Exactly solvable pieces for the spin-5/2 Heisenberg model on a bond-depleted body-centred cubic lattice, J = (−1, 2/3, 1/4, 2/3)

Spins 5/2 sit on an infinite body-centred cubic lattice with 1/8 of its bonds removed. Its 3D cell has four sites (A1 to A4), and A4(1,0,0) is A4 shifted by (1,0,0) cells. Each cell's 14 bonds form four symmetry classes:
class 1, J₁ = −1: A1–A4(1,0,0), A2–A3(0,1,1) (making dimers)
class 2, J₂ = 2/3: A1–A2, A1–A2(0,−1,0), A3–A4, A3–A4(0,−1,0) (making chains)
class 3, J₃ = 1/4: A1–A1(1,0,0), A2–A2(1,0,0), A3–A3(1,0,0), A4–A4(1,0,0) (making chains)
class 4, J₄ = 2/3: A1–A3, A1–A3(1,0,1), A2–A4, A2–A4(1,0,1) (making chains)
H = Σ J Sᵢ·Sⱼ counts each bond once, with ħ = 1. Bound the ground-state energy per site, e.

Decimal bounds are rounded outwards (lower ones down, upper ones up). Gaps and percentages come from the printed numbers.

Let cₖ be the mean of ⟨S·S⟩ over class k. The classes have 1/2, 1, 1 and 1 bonds per site, so e = −(1/2)c₁ + (2/3)c₂ + (1/4)c₃ + (2/3)c₄. An operator inequality on a small piece, averaged over its symmetry copies, constrains c₁, c₂, c₃ and c₄ in any state. Minimizing e under such constraints gives a lower bound. A piece's sites are numbered as listed, and a sum of spins shares its letter with its quantum number.

Single bonds allow −35/4 ≤ c₁, c₂, c₃, c₄ ≤ 25/4, so e ≥ −815/48, with the optimum c = (25/4, −35/4, −35/4, −35/4).

Stars.
(a) On the four-arm star {A1, A2, A3, A2(0,−1,0), A3(1,0,1)}, K = S₂+S₃+S₄+S₅ and T = S₁+K give S₁·K = (1/2)T(T+1) − (1/2)K(K+1) − 35/8, with minimum −55/2 at (K, T) = (10, 15/2) (next −25 at (9, 13/2), then −45/2 at (8, 11/2)). Its bonds 1–2, 1–4 (class 2) and 1–3, 1–5 (class 4) give 2c₂ + 2c₄ ≥ −55/2, which the last optimum's −35 violates.
(b) On the six-arm star {A1, A2, A3, A1(1,0,0), A1(−1,0,0), A2(0,−1,0), A3(1,0,1)}, K = S₂+…+S₇ and T = S₁+K give S₁·K = (1/2)T(T+1) − (1/2)K(K+1) − 35/8, with minimum −40 at (K, T) = (15, 25/2) (next −75/2 at (14, 23/2), then −35 at (13, 21/2)). Its bonds 1–2, 1–6 (class 2), 1–4, 1–5 (class 3) and 1–3, 1–7 (class 4) give 2c₂ + 2c₃ + 2c₄ ≥ −40, which the last optimum's −105/2 violates.
By c₁ ≤ 25/4, (a) and (b), e = (1/2)(−c₁) + (5/24)(2c₂ + 2c₄) + (1/8)(2c₂ + 2c₃ + 2c₄) ≥ −25/8 − 275/48 − 5 = −665/48, now at c = (25/4, −25/4, −25/4, −15/2).

Complete multipartite pieces.
(c) On the square {A1, A4, A2, A3} (opposite corners first), K = S₁+S₂, L = S₃+S₄ and T = K+L give K·L = (1/2)T(T+1) − (1/2)L(L+1) − (1/2)K(K+1), with minimum −30 at (K, L, T) = (5, 5, 0) (next −29 at (5, 5, 1)). Its bonds 1–3, 2–4 (class 2) and 1–4, 2–3 (class 4) give 2c₂ + 2c₄ ≥ −30, which the last optimum's −55/2 satisfies.
They gain nothing, as c = (25/4, −25/4, −25/4, −15/2) still satisfies all 9 inequalities kept for these pieces. The others aren't listed here.

Trial states give upper bounds.
Point the spins in a plane, with A1 at 0°, A2 at 165°, A3 at 165°, A4 at 330°, and turn them by 60°, 0° and 330° per cell along the three axes. Then c₁ = (25/4)cos 30°, c₂ = (25/4)cos 165°, c₃ = (25/4)cos 60° and c₄ = (25/4)cos 165°, so e ≤ −9.9744.
Put A2 and A3 down and A1 and A4 up in every cell. Then 0 of 2, 4 of 4, 0 of 4 and 4 of 4 bonds are antiparallel, so c = (25/4, −25/4, 25/4, −25/4) and e ≤ −475/48 < −9.8958.
On each antiparallel bond, with i up and j down, now apply exp(−2iθ SˣᵢSʸⱼ), and write s = sin θ, u = cos θ. These gates commute, and a partner of spin S shortens a site's mean spin by u^(2S). Summing 2S over a site's partners gives m = 20. With g = uᵐ⁻¹, a gated bond's ⟨S·S⟩ is multiplied by gᵢgⱼ + s(gᵢ + gⱼ), and any other's by u^(2S) for each partner that its ends don't share:
  c₁ = (25/4)u⁴⁰
  c₂ = −(25/4)u³⁸ − (25/2)su¹⁹
  c₃ = (25/4)u⁴⁰
  c₄ = −(25/4)u³⁸ − (25/2)su¹⁹
At s = 0.04, c ≈ (6.05301, −6.55516, 6.05301, −6.55516) and e ≤ −10.2534.

Each row keeps the pieces above it, except in the last column. Gaps run from the exact fractions above to the −10.2534 of the gated state, relative to its magnitude.
pieces added | inequalities kept for these pieces (the strongest for each left side) | e ≥ | gap | e ≥ from these and single bonds
single bonds | 8 | −16.9792 | 66% | −16.9792
stars | 36 | −13.8542 | 35% | −13.8542
complete multipartite pieces | 9 | −13.8542 | 35% | −15.0000
The last column also rests on:
  2c₂ + 2c₃ ≥ −30, from equal weights on the square {A1, A2(1,0,0), A2, A1(1,0,0)} (opposite corners first)
  2c₃ + 2c₄ ≥ −30, from equal weights on the square {A1, A3(1,0,0), A3, A1(1,0,0)} (opposite corners first)
  for complete multipartite pieces, e = (1/2)(−c₁) + (13/48)(2c₂ + 2c₄) + (1/16)(2c₂ + 2c₃) + (1/16)(2c₃ + 2c₄) ≥ −25/8 − 65/8 − 15/8 − 15/8 = −15
Of the inequalities kept in all rows together, 40 aren't printed above, as no bound in the table needs them.

So −13.8542 ≤ e ≤ −10.2534. The gated state leaves slack 0.1970 in c₁ ≤ 25/4, 1.2794 in (a) and 25.8854 in (b). Multiplied by 1/2, 5/24 and 1/8, that is 3%, 7% and 90% of the gap of 3.6008. With e ≤ −10.2534, single bonds and the lettered inequalities force c₁ ≥ −0.952; c₂ ≤ 1.339; c₄ ≤ 1.339.

Varying J₄ alone also uses:
  2c₂ ≥ −15, from equal weights on the two-arm star {A1, A2, A2(0,−1,0)}
  2c₄ ≥ −15, from equal weights on the two-arm star {A1, A3, A3(1,0,1)}
  2c₂ + c₃ ≥ −85/4, from equal weights on the three-arm star {A1, A2, A1(1,0,0), A2(0,−1,0)}
The bound is then a broken line:
J₄ | optimal c | e ≥
0 to 2/3 | (25/4, −15/2, −25/4, −25/4) | −155/16 − (25/4)J₄
2/3 to 2 | (25/4, −25/4, −25/4, −15/2) | −425/48 − (15/2)J₄